Order of two Bloch levels at k = (0, 0, 3/2) in a rhombohedral lattice with space group R3̄m

A particle in the infinite continuum has H = −∇² + V, with

V = −0.1 C₁
C₁ = cos(x + z) + cos(y − z) + cos(x − y − z)

The coordinates are the phases bᵢ·r of the conventional cell's reciprocal basis, so ∇² = ∂x² + ∂x∂y + ∂y² + 0.25∂z², with energies in units of ħ²b₁²/2m. Reciprocal vectors G = (h, j, l) have integer entries with j + l − h divisible by 3, and |G|² = h² + hj + j² + 0.25l².

At Bloch vector k = (0, 0, 3/2), sector A is even under (x, y, z) → (−x + y, y, z) and (−x, −x + y, −z). Sector B is even under (−x + y, y, z), and odd under (−x, −x + y, −z). Bound their lowest levels, E_A and E_B, and Δ = E_B − E_A.

Bounds are rounded outwards (lower ones down, upper ones up). Percentages, and bounds on Δ for this V, come from the printed numbers.

Term by term, V ≥ v = −(0.1×3) = −0.3.

Sector A has symmetrized waves of kinetic energy 0.5625, 1.0625, 2.5625, …, of which five are needed.

function | kinetic energy t | mean square
f₁ = cos(3z/2) | 0.5625 | 1/2
f₂ = cos(x − z/2) + cos(y + z/2) + cos(x − y + z/2) | 1.0625 | 3/2
f₃ = cos(x + 5z/2) + cos(y − 5z/2) + cos(x − y − 5z/2) | 2.5625 | 3/2
f₄ = [cos(2x − y) + cos(x − 2y) + cos(x + y)] cos(3z/2) | 3.5625 | 3/4
f₅ = cos(2x + z/2) + cos(2y − z/2) + cos(2x − 2y − z/2) | 4.0625 | 3/2

C₁f₁ = (1/2) f₂ + (1/2) f₃
Vf₁ = −0.05 f₂ − 0.05 f₃
C₁f₂ = (3/2) f₁ + f₂ + f₄ + (1/2) f₅
Vf₂ = −0.15 f₁ − 0.1 f₂ − 0.1 f₄ − 0.05 f₅

So f₁ has energy θ = 0.5625, and squared couplings (after normalization) w₂ = 0.05²×3 = 0.0075 and w₃ = 0.05²×3 = 0.0075. Orthogonal to f₁ and f₂, H ≥ t + v ≥ 2.5625 − 0.3 = 2.2625. So E = 0.5402 is a lower bound if the Schur complement of H − E on f₁ and f₂ is nonnegative. Each other function lowers that by at most the product of its couplings over t + v − E, which leaves 1/2 × [[a, b], [b, c]], with
a = 0.0223 − 0.0075/1.7223 ≥ 0.01794
c = 1.2669 − 0.015/2.7223 − 0.0075/3.2223 ≥ 1.25906
b = −0.15
As a > 0 and ac ≥ b², E_A ≥ 0.5402. From above, f₁ + u f₂ has energy (0.5625 − 0.3 u + 2.8875 u²)/(1 + 3 u²), and u = 0.12 gives E_A ≤ 0.5446.

Sector B starts at t = 0.5625, 1.0625, 2.5625, …, of which five are needed.

function | t | mean square
g₁ = sin(3z/2) | 0.5625 | 1/2
g₂ = sin(x − z/2) − sin(y + z/2) − sin(x − y + z/2) | 1.0625 | 3/2
g₃ = sin(x + 5z/2) − sin(y − 5z/2) − sin(x − y − 5z/2) | 2.5625 | 3/2
g₄ = [cos(2x − y) + cos(x − 2y) + cos(x + y)] sin(3z/2) | 3.5625 | 3/4
g₅ = sin(2x + z/2) − sin(2y − z/2) − sin(2x − 2y − z/2) | 4.0625 | 3/2

C₁g₁ = −(1/2) g₂ + (1/2) g₃
Vg₁ = 0.05 g₂ − 0.05 g₃
C₁g₂ = −(3/2) g₁ − g₂ − g₄ + (1/2) g₅
Vg₂ = 0.15 g₁ + 0.1 g₂ + 0.1 g₄ − 0.05 g₅

Here θ = 0.5625, and w₂ = 0.05²×3 = 0.0075 and w₃ = 0.05²×3 = 0.0075. Keeping g₁ and g₂, with E = 0.5459 below 2.5625 − 0.3:
a = 0.0166 − 0.0075/1.7166 ≥ 0.01223
c = 1.8498 − 0.015/2.7166 − 0.0075/3.2166 ≥ 1.84194
b = 0.15
As a > 0 and ac ≥ b², E_B ≥ 0.5459. From above, g₁ + u g₂ has energy (0.5625 + 0.3 u + 3.4875 u²)/(1 + 3 u²), and u = −0.082 gives E_B ≤ 0.5503.

So far 0.0013 ≤ Δ ≤ 0.0101, which already puts A lower. Now let P project on a sector's n functions of least kinetic energy, listed above or not. Ritz's upper bound ignores the rest. Schur's lower bound keeps the couplings to them, but lowers V to −0.3 among them. Aronszajn's lowers W = V + 0.3 ≥ 0 to WP(PWP)⁻¹PW, and also bounds the second level, which Temple's inequality needs.

sector | n | Ritz (upper) | Schur | Aronszajn | Temple | (upper − best lower)/splitting | time
A | 1 | 0.563 | 0.526 | 0.529 | 0.503 | 600% | 5 ms
A | 3 | 0.54100 | 0.54084 | 0.54085 | 0.54003 | 2.6% | 5 ms
A | 7 | 0.54086188 | 0.54086105 | 0.54086106 | 0.54085035 | 0.014% | 5 ms
A | 16 | 0.54086110 | 0.54086109 | 0.54086109 | 0.54086109 | 0.00018% | 6 ms
B | 1 | 0.563 | 0.526 | 0.529 | 0.503 | 600% | 8 ms
B | 3 | 0.546603 | 0.546519 | 0.546521 | 0.546224 | 1.4% | 6 ms
B | 7 | 0.54652948 | 0.54652868 | 0.54652869 | 0.54652168 | 0.014% | 5 ms
B | 16 | 0.54652873 | 0.54652872 | 0.54652872 | 0.54652872 | 0.00018% | 5 ms

Hence 0.00566762 ≤ Δ ≤ 0.00566764, and A is lower. Among all the levels at this k (uncertified), E_A is band 1 and E_B is band 2.

First-order perturbation theory gives Δ = 0, missing the splitting. Second order gives 0.5625 − 0.0075/0.5 − 0.0075/2 ≈ 0.54375 for A, which is provably too high, by about 51% of |Δ|. For B it gives 0.5625 − 0.0075/0.5 − 0.0075/2 ≈ 0.54375, which is provably too low, by about 49% of |Δ|.

With λV in place of V, second order predicts Δ ≈ 0 at every λ.

λ | certified Δ
−1 | [−0.00567, −0.00566]
0.25 | [0.000093, 0.000094]
0.5 | [0.000739, 0.000740]
1 | [0.00566, 0.00567]
2 | [0.0379, 0.0380]
4 | [0.175, 0.176]